The one-dimensional soft-Coulomb model of [He–H–H–H]⁺

Four electrons on a continuous line repel by w(r) = 1/√(r² + 1), in atomic units. Fixed nuclei of charges 2, 1, 1 and 1 at x = −3.5, −1.5, 1 and 3.5 attract each with v(x) = −2/√((x + 3.5)² + 1) − 1/√((x + 1.5)² + 1) − 1/√((x − 1)² + 1) − 1/√((x − 3.5)² + 1). E is the lowest singlet, and E′ the lowest triplet. Nuclear repulsion is not included.

Bounds, including those on v, orbital energies and Onsager's cost, are rounded outwards (lower ones down, upper ones up). Gaps and the percentage recovered come from the printed numbers.

Cutting the line at ±13 with Neumann conditions can only lower E, and v ≥ −0.428 outside. With one, two, three or four electrons out there, their repulsion dropped and the rest bounded as below, the energy is at least −5.578 − 0.428 = −6.006, −4.226 − 2 × 0.428 = −5.082, −2.428 − 3 × 0.428 = −3.712 or −4 × 0.428 = −1.712. So a lower bound for |x| < 13 holds on the whole line, up to −6.006.

At the nuclei, v(−3.5) = −2 − 1/√5 − 1/√21.25 − 1/√50 = −2.806, v(−1.5) = −2/√5 − 1 − 1/√7.25 − 1/√26 = −2.462, v(1) = −2/√21.25 − 1/√7.25 − 1 − 1/√7.25 = −2.177 and v(3.5) = −2/√50 − 1/√26 − 1/√7.25 − 1 = −1.850. Inside the cuts, orbitals 1 to 5 have energies of at least −2.428, −2.016, −1.757, −1.464, −1.185. Dropping w gives E ≥ −2 × 2.428 − 2 × 2.016 = −8.888.

Onsager: w is positive definite, so the four electrons with countercharges 1.3, 0.8, 0.9 and 0.7 at −3.5, −1.5, 1 and 3.5 have energy ≥ 0, self-terms included. In place of their repulsion, v becomes −0.7/√((x + 3.5)² + 1) − 0.2/√((x + 1.5)² + 1) − 0.1/√((x − 1)² + 1) − 0.3/√((x − 3.5)² + 1), at a cost of ½(4 + 1.3² + 0.8² + 0.9² + 0.7²)w(0) + 1.04w(2) + 1.35w(2.5) + 1.17w(4.5) + 0.56w(5) + 0.91w(7) ≤ 5.274. The new levels inside the cuts give E ≥ −2 × 0.619 − 2 × 0.390 − 5.274 = −7.292, recovering 65% of w's effect (about 2.44).

A preliminary trial state gives E ≤ −6.44. Bazley's inequality w ≥ P[P(w + c)⁻¹P]⁻¹P − c holds for any projection P and shift c > 0. If P keeps the orbital products with energy under the cutoff −6.44 + 6c, all others stay at or above −6.44, and a finite matrix gives the bound. Projected singly, the pairs in the orbitals (1,1,2,2), even or odd under exchange, would trade means for harmonic means:
pair | number | ⟨w⟩ | 1/⟨1/(w + 0.02)⟩ − 0.02
(1,1) even | 1 | 0.705 | 0.621
(1,2) odd | 3 | 0.452 − 0.085 ≈ 0.367 | 0.317
(1,2) even | 1 | 0.452 + 0.085 ≈ 0.537 | 0.406
(2,2) even | 1 | 0.539 | 0.400
First order is about −8.888 + 0.705 + 3 × 0.367 + 0.537 + 0.539 ≈ −6.006. The cutoff −6.32 keeps 128 singlets and gives −6.460. The best trial state's main configurations in the first eight orbitals have these uncertified weights.
orbitals | energy | in that matrix's lowest state | in the best trial state
(1,1,2,3) | −2 × 2.428 − 2.016 − 1.757 = −8.629 | 0.3594 | 0.3582
(1,1,2,2) | −2 × 2.428 − 2 × 2.016 = −8.888 | 0.3272 | 0.3235
(1,1,2,4) | −2 × 2.428 − 2.016 − 1.464 = −8.336 | 0.1947 | 0.1940
(1,2,2,3) | −2.428 − 2 × 2.016 − 1.757 = −8.217 | 0.0276 | 0.0256
(1,1,2,5) | −2 × 2.428 − 2.016 − 1.185 = −8.057 | 0.0151 | 0.0149
(1,1,3,3) | −2 × 2.428 − 2 × 1.757 = −8.370 | 0.0121 | 0.0127
(1,2,3,3) | −2.428 − 2.016 − 2 × 1.757 = −7.958 | 0.0086 | 0.0090
all others | – | 0.0553 | 0.0621

Rayleigh–Ritz with walls at ±13 gives upper bounds, and gaps are relative to w's effect, 2.44.
c | cutoff | Neumann states | lower | upper | gap | time
0.02 | −6.32 | 128 | −6.460 | −6.443 | 0.70% | 80 ms
0.15 | −5.54 | 343 | −6.4520 | −6.4457 | 0.26% | 0.14 s
0.3 | −4.64 | 889 | −6.4492 | −6.4465 | 0.11% | 0.49 s
At the fixed cutoff −5.54, c = 0.0075 gives −6.4541, c = 0.075 gives −6.4529, c = 0.15 gives −6.4520 and c = 0.165 gives only the omitted states' −5.54 − 6 × 0.165 = −6.53. Altogether −6.4492 ≤ E ≤ −6.4465.

The same method encloses the other state.
state | bound without w (inside the cuts) | main orbitals and weight | lower | upper | minus E
lowest triplet | −8.629 | (1,1,2,3), 47% | −6.3539 | −6.3508 | [0.0926, 0.0984]

Moving the four nuclei gives:
spacings | nuclear repulsion | that plus E | E′ − E
1, 1.5, 1.5 | 4.0677 | [−3.6989, −3.6948] | [0.2675, 0.2790]
1.5, 2, 2 | 3.1536 | [−3.8808, −3.8776] | [0.1654, 0.1749]
2, 2.5, 2.5 | 2.55003 | [−3.8992, −3.8964] | [0.0926, 0.0984]
2.5, 3, 3 | 2.1311 | [−3.8587, −3.8543] | [0.0440, 0.0551]
3.5, 4, 4 | 1.5961 | [−3.7507, −3.7415] | [0.0024, 0.0216]
So along this path the total has a local minimum between (1.5, 2, 2) and (2.5, 3, 3).